Bounds on the magnetization curve of the spin-1 Heisenberg antiferromagnet on a modulated face-centred cubic lattice, J = (1, 2/3)

Spins 1 sit on an infinite face-centred cubic lattice with a periodic pattern of couplings. Its 3D cell has four sites (A1 to A3, B), and A2(1,0,0) is A2 shifted by (1,0,0) cells. Each cell's 24 bonds form two symmetry classes:
class 1, J₁ = 1: A1–A2, A1–A2(1,0,0), A1–A2(0,−1,0), A1–A2(1,−1,0), A1–A3, A1–A3(1,0,0), A1–A3(0,0,−1), A1–A3(1,0,−1), A2–A3, A2–A3(0,1,0), A2–A3(0,0,−1), A2–A3(0,1,−1) (making a connected net)
class 2, J₂ = 2/3: A1–B, A1–B(0,−1,0), A1–B(0,0,−1), A1–B(0,−1,−1), A2–B, A2–B(−1,0,0), A2–B(0,0,−1), A2–B(−1,0,−1), A3–B, A3–B(−1,0,0), A3–B(0,−1,0), A3–B(−1,−1,0) (making a connected net)
H = Σ J Sᵢ·Sⱼ − h Σ Sᶻᵢ counts each bond once, with ħ = 1. Bound the ground-state energy per site e at every h ≥ 0, and the field h* at which all spins become polarized.

Decimal bounds and ranges are rounded outwards (lower ends down, upper ends up), and the cone's coefficient of sin²θ up. Gaps come from the rounded bounds.

Let c₁, c₂ be the mean of ⟨S·S⟩ over each class, and m that of ⟨Sᶻ⟩, which by site letter is m = (3/4)m(A) + (1/4)m(B). Then e = 3c₁ + 2c₂ − hm. A piece with total spin T has Tᶻ ≤ T, so any rising line under its levels, plotted against T, is an operator inequality in Tᶻ. Averaged over the piece's symmetry copies, it holds for these means in any state. S₁, S₂, … are a piece's spins as listed, and a sum of spins shares its letter with its quantum number.

The bond A1–A2 has levels −2, −1, 1 at T = 0, 1, 2, so c₁ ≥ max[−2, 2m(A) − 2, 4m(A) − 3].
The bond A1–B likewise gives c₂ ≥ max[−2, m(A) + m(B) − 2, 2m(A) + 2m(B) − 3].
(a) On the tetrahedron {A1, A2, A3, B}, T = S₁+S₂+S₃+S₄ gives S₁·S₂ + S₁·S₃ + S₁·S₄ + S₂·S₃ + S₂·S₄ + S₃·S₄ = (1/2)T(T+1) − 4. Its lowest level for each T is −4, −3, −1, 2, 6 at T = 0, 1, 2, 3, 4, and Tᶻ averages to 3m(A) + m(B). So
  3c₁ + 3c₂ ≥ max[−4, 3m(A) + m(B) − 4, 6m(A) + 2m(B) − 5, 9m(A) + 3m(B) − 7, 12m(A) + 4m(B) − 10].
(b) On the triangle {A1, A2, A3}, T = S₁+S₂+S₃ gives S₁·S₂ + S₁·S₃ + S₂·S₃ = (1/2)T(T+1) − 3. Its lowest level for each T is −3, −2, 0, 3 at T = 0, 1, 2, 3, and Tᶻ averages to 3m(A). So
  3c₁ ≥ max[−3, 3m(A) − 3, 6m(A) − 4, 9m(A) − 6].

Minimizing e under these, with c₁ ≤ 1, c₂ ≤ 1, |m(A)| ≤ 1 and |m(B)| ≤ 1, gives a broken line:
h | optimal c₁, c₂ | optimal m(A), m(B) | e ≥
0 to 8/3 | −1, −1/3 | 0, 0 | −11/3
8/3 to 20/3 | −1, 0 | 0, 1 | −3 − (1/4)h
20/3 to 32/3 | −2/3, 1/3 | 1/3, 1 | −4/3 − (1/2)h
32/3 to 44/3 | 0, 2/3 | 2/3, 1 | 4/3 − (3/4)h
above 44/3 | 1, 1 | 1, 1 | 5 − h
As e is concave in h, and its slope is at least −1, only the corners need proof, each by a positive combination of the inequalities:
  h = 0: e = 2(c₁ + c₂) + c₁ ≥ −8/3 − 1 = −11/3
  h = 8/3: e = (2/3)(3c₁ + 3c₂ − 3m(A) − m(B)) + c₁ ≥ −8/3 − 1 = −11/3
  h = 20/3: e = (1/3)(−m(B)) + (2/3)(3c₁ + 3c₂ − 6m(A) − 2m(B)) + (c₁ − m(A)) ≥ −1/3 − 10/3 − 1 = −14/3
  h = 32/3: e = (2/3)(−m(B)) + 2(c₁ + c₂ − 3m(A) − m(B)) + (c₁ − 2m(A)) ≥ −2/3 − 14/3 − 4/3 = −20/3
  h = 44/3: e = (−m(B)) + (2/3)(3c₁ + 3c₂ − 12m(A) − 4m(B)) + (c₁ − 3m(A)) ≥ −1 − 20/3 − 2 = −29/3

Trial states give upper bounds. In the cone state the spins have azimuth 0° at A1, 60° at A2, 210° at A3, 210° at B in every cell, and one polar angle θ. So e ≤ −1.72 sin²θ + 5 cos²θ − h cos θ, which is least at cos θ ≈ 0.07440 h, up to 1.
State 1 has A1 down and the rest up: c₁ = −1/3, c₂ = 1/3 and m = 1/2, so e ≤ −1/3 − (1/2)h.
State 2 has all spins up: c₁ = 1, c₂ = 1 and m = 1, so e ≤ 5 − h.

The pieces are added one at a time below. Gaps are relative to 1.720, the size of the trial energy at h = 0. The last column is what the inequalities allow once e is at most the trial energy, before that is rounded.
h | e ≥ from bonds | with (a) | with (b) | e ≤ | gap | m over its saturated value
0 | −10.000 | −4.667 | −3.667 | −1.720 (cone) | 113% | ≤ 0.45
2.5 | −10.000 | −4.667 | −3.667 | −1.952 (cone) | 99.7% | ≤ 0.58
5 | −10.000 | −5.250 | −4.250 | −2.833 (state 1) | 82% | ≤ 0.68
7.5 | −10.000 | −5.875 | −5.084 | −4.083 (state 1) | 58% | 0.08 to 0.78
10 | −10.500 | −7.000 | −6.334 | −5.440 (cone) | 52% | 0.24 to 0.91
12.5 | −11.250 | −8.375 | −8.042 | −7.532 (cone) | 30% | 0.49 to 0.99

Above h = 44/3 the lower bound equals the polarized state's energy, so h* ≤ 44/3 < 14.667. The cone is lower than that state up to h = 13.440. Small tilts εu, with u = −1, 1, 0, 0 on A1, A2, A3, B, do better. As Σ(uᵢ − uⱼ)² is 24 and 8 by class, they change a cell's energy by ε²/2 times hΣSᵢuᵢ² − ΣJSᵢSⱼ(uᵢ − uⱼ)² = 2h − 88/3, which is negative for h < 44/3. So h* = 44/3 exactly.